Bounds on the magnetization curve of the spin-1/2 Heisenberg antiferromagnet on the bilayer maple-leaf lattice, J = (1, 1/4, 1, 1/2)

Spins 1/2 sit on the infinite bilayer maple-leaf lattice. Its 2D cell has twelve sites (A1 to A12), and A10(0,−1) is A10 shifted by (0,−1) cells. Each cell's 36 bonds form four symmetry classes:
class 1, J₁ = 1: A1–A2, A1–A4, A2–A4, A3–A5, A3–A10, A5–A10, A6–A9, A6–A12, A7–A8, A7–A11, A8–A11, A9–A12 (in a layer, making triangles)
class 2, J₂ = 1/4: A1–A10(0,−1), A2–A5(1,0), A3–A4, A6–A11, A7–A9(−1,0), A8–A12(0,1) (in a layer, making dimers)
class 3, J₃ = 1: A1–A3(0,−1), A1–A5(1,0), A2–A3, A2–A10(1,0), A4–A5, A4–A10(0,−1), A6–A7, A6–A8(0,−1), A7–A12(−1,0), A8–A9(−1,0), A9–A11, A11–A12(0,1) (in a layer, making hexagons)
class 4, J₄ = 1/2: A1–A12, A2–A9, A3–A11, A4–A6, A5–A7, A8–A10 (rungs, making dimers)
H = Σ J Sᵢ·Sⱼ − h Σ Sᶻᵢ counts each bond once, with ħ = 1. Bound the ground-state energy per site e at every h ≥ 0, and the field h* at which all spins become polarized.

Decimal bounds and ranges are rounded outwards (lower ends down, upper ends up), the cone's coefficient of sin²θ up and its highest h down. Gaps and the trial energy's size come from the rounded bounds.

Let c₁, c₂, c₃, c₄ be the mean of ⟨S·S⟩ over each class, and m that of ⟨Sᶻ⟩. Then e = c₁ + (1/8)c₂ + c₃ + (1/4)c₄ − hm. A piece with total spin T has Tᶻ ≤ T, so any rising line under its levels, plotted against T, is an operator inequality in Tᶻ. Averaged over the piece's symmetry copies, it holds for these means in any state. S₁, S₂, … are a piece's spins as listed, and a sum of spins shares its letter with its quantum number.

The bond A1–A2 has levels −3/4, 1/4 at T = 0, 1, so c₁ ≥ max[−3/4, 2m − 3/4].
The bond A1–A10(0,−1) likewise gives c₂ ≥ max[−3/4, 2m − 3/4].
The bond A1–A3(0,−1) likewise gives c₃ ≥ max[−3/4, 2m − 3/4].
The bond A1–A12 likewise gives c₄ ≥ max[−3/4, 2m − 3/4].
(a) On the triangle {A1, A2, A4}, T = S₁+S₂+S₃ gives S₁·S₂ + S₁·S₃ + S₂·S₃ = (1/2)T(T+1) − 9/8. Its lowest level for each T is −3/4, 3/4 at T = 1/2, 3/2, and Tᶻ averages to 3m. So
  3c₁ ≥ max[−3/4, (9/2)m − 3/2].
(b) On the 5-site piece {A1, A12, A3(0,−1), A2, A5(1,0)}, K = S₄+S₅, L = S₂+S₃+K and T = S₁+L give 2S₁·L + S₄·S₅ = T(T+1) − L(L+1) + (1/2)K(K+1) − 3/2. Its lowest level for each T is −11/4, −11/4, 9/4 at T = 1/2, 3/2, 5/2, and Tᶻ averages to 5m. So
  2c₁ + c₂ + 4c₃ + 2c₄ ≥ max[−11/4, 25m − 41/4].
(c) The 5-site piece {A1, A3(0,−1), A5(1,0), A2, A4} has the levels of (b), and Tᶻ averages to 5m. So
  5c₁ + 4c₃ ≥ max[−11/4, 25m − 41/4].

Minimizing e under these, with c₁ ≤ 1/4, c₂ ≤ 1/4, c₃ ≤ 1/4, c₄ ≤ 1/4 and |m| ≤ 1/2, gives a broken line:
h | optimal c₁, c₂, c₃, c₄ | optimal m | e ≥
0 to 3/16 | −1/4, 1/12, −3/8, −5/12 | 1/6 | −23/32 − (1/6)h
3/16 to 17/8 | −29/124, 11/124, −49/124, −49/124 | 11/62 | −711/992 − (11/62)h
17/8 to 17/4 | −13/68, −23/68, −23/68, −23/68 | 7/34 | −21/32 − (7/34)h
above 17/4 | 1/4, 1/4, 1/4, 1/4 | 1/2 | 19/32 − (1/2)h
As e is concave in h, and its slope is at least −1/2, only the corners need proof, each by a positive combination of the inequalities:
  h = 0: e = (1/8)c₁ + (1/8)(2c₁ + c₂ + 4c₃ + 2c₄) + (1/8)(5c₁ + 4c₃) ≥ −1/32 − 11/32 − 11/32 = −23/32
  h = 3/16: e = (1/16)(2c₁ − 3m) + (1/8)(2c₁ + c₂ + 4c₃ + 2c₄) + (1/8)(5c₁ + 4c₃) ≥ −1/16 − 11/32 − 11/32 = −3/4
  h = 17/8: e = (1/2)(c₃ − 2m) + (3/8)(2c₁ − 3m) + (1/8)(2c₁ + c₂ + 4c₃ + 2c₄) ≥ −3/8 − 3/8 − 11/32 = −35/32
  h = 17/4: e = (1/8)(c₂ − 2m) + (c₃ − 2m) + (1/4)(c₄ − 2m) + (1/2)(2c₁ − 3m) ≥ −3/32 − 3/4 − 3/16 − 1/2 = −49/32

Trial states give upper bounds. In the cone state the spins have azimuth 0° at A1, 120° at A2, 305° at A3, 240° at A4, 65° at A5, 60° at A6, 245° at A7, 5° at A8, 300° at A9, 185° at A10, 125° at A11, 180° at A12, advancing by 120° and 120° per cell along the axes, and one polar angle θ. So e ≤ −0.4233 sin²θ + (19/32) cos²θ − (1/2)h cos θ, which is least at cos θ ≈ 0.2458 h, up to 1.
State 1 has all spins up: c₁ = 1/4, c₂ = 1/4, c₃ = 1/4, c₄ = 1/4 and m = 1/2, so e ≤ 19/32 − (1/2)h.

The pieces are added one at a time below. Gaps are relative to 0.423, the size of the trial energy at h = 0. The last column is what the inequalities allow once e is at most the trial energy, before that is rounded.
h | e ≥ from bonds | with (a) | with (b) | with (c) | e ≤ | gap | m over its saturated value
0 | −1.782 | −1.282 | −0.907 | −0.719 | −0.423 (cone) | 70% | ≤ 0.53
1 | −1.782 | −1.282 | −0.907 | −0.895 | −0.484 (cone) | 97% | ≤ 0.65
2 | −1.782 | −1.282 | −1.073 | −1.072 | −0.669 (cone) | 95% | ≤ 0.77
3 | −1.782 | −1.323 | −1.274 | −1.274 | −0.976 (cone) | 70% | 0.17 to 0.89
4 | −1.782 | −1.490 | −1.480 | −1.480 | −1.406 (cone) | 17% | 0.34 to 1.00

Above h = 17/4 the lower bound equals the polarized state's energy, so h* ≤ 17/4. The cone is lower than that state up to h = 4.068. So 4.068 ≤ h* ≤ 4.250.